The vertical singlet–triplet gap of indole-5,6-quinone, by partitioning

Indole-5,6-quinone, C₈H₅NO₂, has the SMILES O=C1C=C2C=CNC2=CC1=O, whose order numbers its heavy atoms. It is held planar, with these (y, z) in Å: O1 (−1.39, 3.18), C2 (−0.80, 2.12), C3 (−1.49, 0.83), C4 (−0.76, −0.33), C5 (−1.13, −1.73), C6 (0.02, −2.45), N7 (1.13, −1.62), C8 (0.73, −0.29), C9 (1.47, 0.84), C10 (0.78, 2.13), O11 (1.36, 3.20). Hydrogens lie on the outer bisectors, with C–H = 1.09 Å and N–H = 1.01 Å. Ĥ is the Coulomb Hamiltonian of 8 of its 12 valence π electrons (68 electrons in all are frozen) in 8 orbitals: π₃² π₄² π₅² π₆² of Hartree–Fock (RHF) in 6-31G, and the lowest 4 of the 5 virtual π combinations closest to the STO-3G space. Its rounded integrals define a finite-basis problem, not the continuum one. Energies are in mEh, with totals counted from E(RHF) = −509.758 Eh. The Fock levels are π₃ −514 (30% on O11), π₄ −437 (32% on C4), π₅ −408, π₆ −298 (24% on C3), π₇ 59 (15% on O1), π₈ 214, π₉ 256 (31% on C2) and π₁₀ 309 (27% on C5). Percentages are uncertified weights of orbitals on atoms and, below, of vectors in excitations i → a of the RHF determinant (only the largest are listed). The active orbitals are then relaxed to minimize the mean energy of the two states below (CASSCF), and keep their names.

Bound G = E(triplet) − E(singlet) between the lowest states of each spin in these orbitals (labels in Cs), from growing sets of perturbatively selected configurations. Bounds are rounded outwards. Widths are taken from the printed bounds; other table entries, intermediate steps and diagnostics use unrounded values.

As an exception, the bounds on G come from the printed bounds on the two energies. The Ritz bound U is rounded up.

Each set starts from the heaviest configuration in its spin's lowest state, as found by an untimed diagonalization. The kept configurations give a Ritz bound U, with residual r. Replacing Ĥ's block among the others by anything smaller gives a lower bound, as a small Schur complement. Two choices are a flat floor q, and a scaled diagonal U + κ(D − U), with D each configuration's mean energy. The best q and κ are found from that whole block, and proved by Cholesky factorizations. For small r, the scaled bound is usually about U − e₂/κ, where e₂ = Σr²/(D − U) is the second-order correction.

The singlet (1764 ¹A′ states) starts from RHF's occupations. Its largest second-order terms are 4.10 (π₆² → π₇²), 3.04 (π₃² → π₇²) and 2.55 (π₄ π₆ → π₈ π₁₀). With a residual norm of 223.31 and q = 81, the flat bound is 41.33 − √(39.67² + 223.31²) ≈ −185.5.
kept | ms | U | ‖r‖ | q | flat bound | e₂ | κ | scaled bound | state that limits κ
1 | 1200 | 1.7 | 223 | 81 | −185.5 | 66.4 | 0.18 | −162.0 | 37% π₆² → π₇²
7 | 1600 | −10.2 | 217 | 91 | −192.0 | 58.8 | 0.28 | −149.8 | 14% π₅ → π₇
28 | 1300 | −39.1 | 180 | 99 | −176.4 | 35.1 | 0.38 | −119.8 | 21% π₅ → π₇
107 | 1200 | −71.7 | 98.7 | 116 | −135.9 | 7.41 | 0.47 | −90.0 | 5.2% π₃ π₆² → π₇² π₁₀
314 | 1200 | −78.3 | 63.4 | 327 | −90.6 | 2.60 | 0.53 | −83.8 | 6.3% π₃ π₆² → π₇² π₁₀
796 | 2300 | −80.91 | 28.0 | 352 | −83.12 | 0.444 | 0.64 | −81.66 | 9.0% π₃ π₆² → π₇² π₁₀
With 314 kept, the scaled bound is 2.4 under the uncertified −81.415, and the flat one 9.2. Plain U − e₂ is no bound: with 1 kept it gives −64.7, above that −81.415.

The triplet (2352 ³A′ states) starts from π₆ → π₇. Left outside is a state that is 47% π₅ → π₇, too low for a useful κ. With a residual norm of 218.37 and q = 72, the flat bound is 78.25 − √(6.25² + 218.37²) ≈ −140.3.
kept | ms | U | ‖r‖ | q | flat bound | e₂ | κ | scaled bound | state that limits κ
1 | 2000 | 84.5 | 218 | 72 | −140.3 | – | – | – | 47% π₅ → π₇
7 | 2900 | 62.5 | 207 | 148 | −108.8 | 63.9 | 0.24 | −78.4 | 32% π₃ → π₇
33 | 3400 | 33.9 | 176 | 186 | −87.6 | 36.6 | 0.35 | −50.6 | 21% π₆² → π₇ π₈
131 | 3600 | 10.9 | 130 | 203 | −74.2 | 17.8 | 0.43 | −33.6 | 16% π₃ π₆ → π₇²
406 | 2800 | −5.0 | 79.2 | 545 | −18.4 | 4.77 | 0.54 | −15.1 | 3.0% π₃ π₄ π₅ π₆ → π₇ π₈ π₉ π₁₀
1058 | 5500 | −9.7 | 39.9 | 731 | −12.2 | 0.996 | 0.65 | −11.5 | 2.1% π₃ π₄ π₅ π₆ → π₇ π₉² π₁₀
With 406 kept, the scaled bound is 4.2 under the uncertified −10.905, and the flat one 7.5. Plain U − e₂ is no bound: with 7 kept it gives −1.4, above that −10.905. Ignoring the signs outside the kept 406, as Gershgorin's discs do, would cut κ from 0.54 to −1.28.

Row by row, with the better lower bound, G lies in [−142.0, 246.5], [−68.2, 212.3], [−11.5, 153.7], [38.1, 100.9], [63.2, 78.8] and [69.41, 71.96]. The last is [1.888, 1.959] eV, with a width of 3.6% of the uncertified |G| = 70.51 mEh. In this space the singlet is lower, as row 4 is the first to show.